Smearing bounds for a quantum plasma of four species

Point charges Z fill space on a rigid background of charge density −3/(4πr_s³), with Coulomb forces, in Hartree units. We bound the ground-state energy per particle, ε, at r_s = 0.02, 0.15, 0.8 and 5.

Species | Fixed share | Z | Mass | Statistics
A | 0.1 | 1 | 1 | Bose
B | 0.2 | 2 | 2 | Fermi, two flavours
C | 0.4 | 3 | 4 | Bose
D | 0.3 | 5 | 8 | Fermi, two flavours

Bounds are rounded outwards (lower ones down, upper ones up) unless marked ≈, and each species' trial energy is rounded up. Gaps come from the printed numbers.

Following Lieb and Narnhofer, smear each charge over a radius R, with a share Q(y) of it within yR. By Newton's theorem that lowers the repulsion, and with the self-energies Z²α/R added the electrostatic energy is positive. Here α = (1 + ∫₀¹Q²/y² dy)/2. The background costs ZβR²/(2r_s³) more, with β = ∫₀¹y² dQ. The best R = r_s∛(Zα/β) bounds the potential energy by −cZ^(5/3)/r_s, where c = (3/2)∛(α²β).

(a) The density ∝ (1 + 2y³)(1 − y³)/y has Q = (10/9)y² + (4/9)y⁵ − (5/9)y⁸, so Q²/y² = (100/81)y² + (80/81)y⁵ − (28/27)y⁸ − (40/81)y¹¹ + (25/81)y¹⁴. Then 2α = 1 + 100/243 + 40/243 − 28/243 − 10/243 + 5/243 = 350/243, and β = 5/9 + 20/63 − 4/9 = 3/7. So ∛(α/β) = 1.189 and c ≤ 0.9087.

(b) The density ∝ (1 + 4y³)(1 − y)/y² has Q = (10/7)y − (5/7)y² + (10/7)y⁴ − (8/7)y⁵, so Q²/y² = 100/49 − (100/49)y + (25/49)y² + (200/49)y³ − (260/49)y⁴ + (80/49)y⁵ + (100/49)y⁶ − (160/49)y⁷ + (64/49)y⁸. Then 2α = 1 + 100/49 − 50/49 + 25/147 + 50/49 − 52/49 + 40/147 + 100/343 − 20/49 + 64/441 = 7564/3087, and β = 10/21 − 5/14 + 20/21 − 40/49 = 25/98. So ∛(α/β) = 1.687 and c ≤ 1.0893.

(c) The density ∝ (1 + y³)(1 − y³)/y² has Q = (7/6)y − (1/6)y⁷, so Q²/y² = 49/36 − (7/18)y⁶ + (1/36)y¹². Then 2α = 1 + 49/36 − 1/18 + 1/468 = 30/13, and β = 7/18 − 7/54 = 7/27. So ∛(α/β) = 1.645 and c ≤ 1.0523.

The uniform ball has α = β = 3/5 and c = 9/10, the best of these. Here ⟨Z^(5/3)⟩ = 0.1 + 0.2 × 3.17480 + 0.4 × 6.24025 + 0.3 × 14.6201 = 7.61709, which one radius for all would raise to ∛(⟨Z²⟩²⟨Z⟩) = ∛(12² × 3.2) = 7.72392. Ideal Fermi seas bound the kinetic energy by (0.2 × 0.0870094 + 0.3 × 0.0285036)/r_s² ≈ 0.0259530/r_s². From above, fermions take the best of a Fermi sea, a polarized one and a polarized determinant of Gaussians on a bcc lattice while bosons take a Bogoliubov state or a bcc crystal of Gaussians. The species are either mixed but independent, or apart in neutral domains, and the table has each one's energy per particle.

r_s | 0.02 | 0.15 | 0.8 | 5
ε ≥, uniform balls of one radius | −282.7 | −45.20 | −8.649 | −1.390
ε ≥, (a) | −281.2 | −45.00 | −8.612 | −1.384
ε ≥, (b) | −350.0 | −54.17 | −10.332 | −1.659
ε ≥, (c) | −335.9 | −52.29 | −9.979 | −1.603
ε ≥, uniform balls with R ∝ ∛Z | −277.9 | −44.55 | −8.529 | −1.371
A mixed | −2.9 (Bogoliubov) | −0.56 (Bogoliubov) | −0.126 (Bogoliubov) | −0.032 (crystal)
B mixed | 181.2 (sea) | −0.98 (sea) | −1.040 (crystal) | −0.236 (crystal)
C mixed | −68.7 (Bogoliubov) | −13.31 (crystal) | −3.926 (crystal) | −0.735 (crystal)
D mixed | −223.3 (crystal) | −53.85 (crystal) | −11.583 (crystal) | −1.962 (crystal)
ε ≤, mixed | −58.5 | −21.73 | −5.265 | −0.933
A apart | −7.0 (Bogoliubov) | −1.46 (Bogoliubov) | −0.357 (Bogoliubov) | −0.066 (Bogoliubov)
B apart | 797.4 (sea) | 5.78 (sea) | −1.462 (crystal) | −0.434 (crystal)
C apart | −92.1 (Bogoliubov) | −15.36 (crystal) | −5.172 (crystal) | −1.001 (crystal)
D apart | −234.5 (polarized) | −66.84 (crystal) | −14.713 (crystal) | −2.513 (crystal)
ε ≤, apart | 51.6 | −25.18 | −6.810 | −1.247
best gap/(0.9⟨Z^(5/3)⟩/r_s) | 64% | 42% | 20% | 9.0%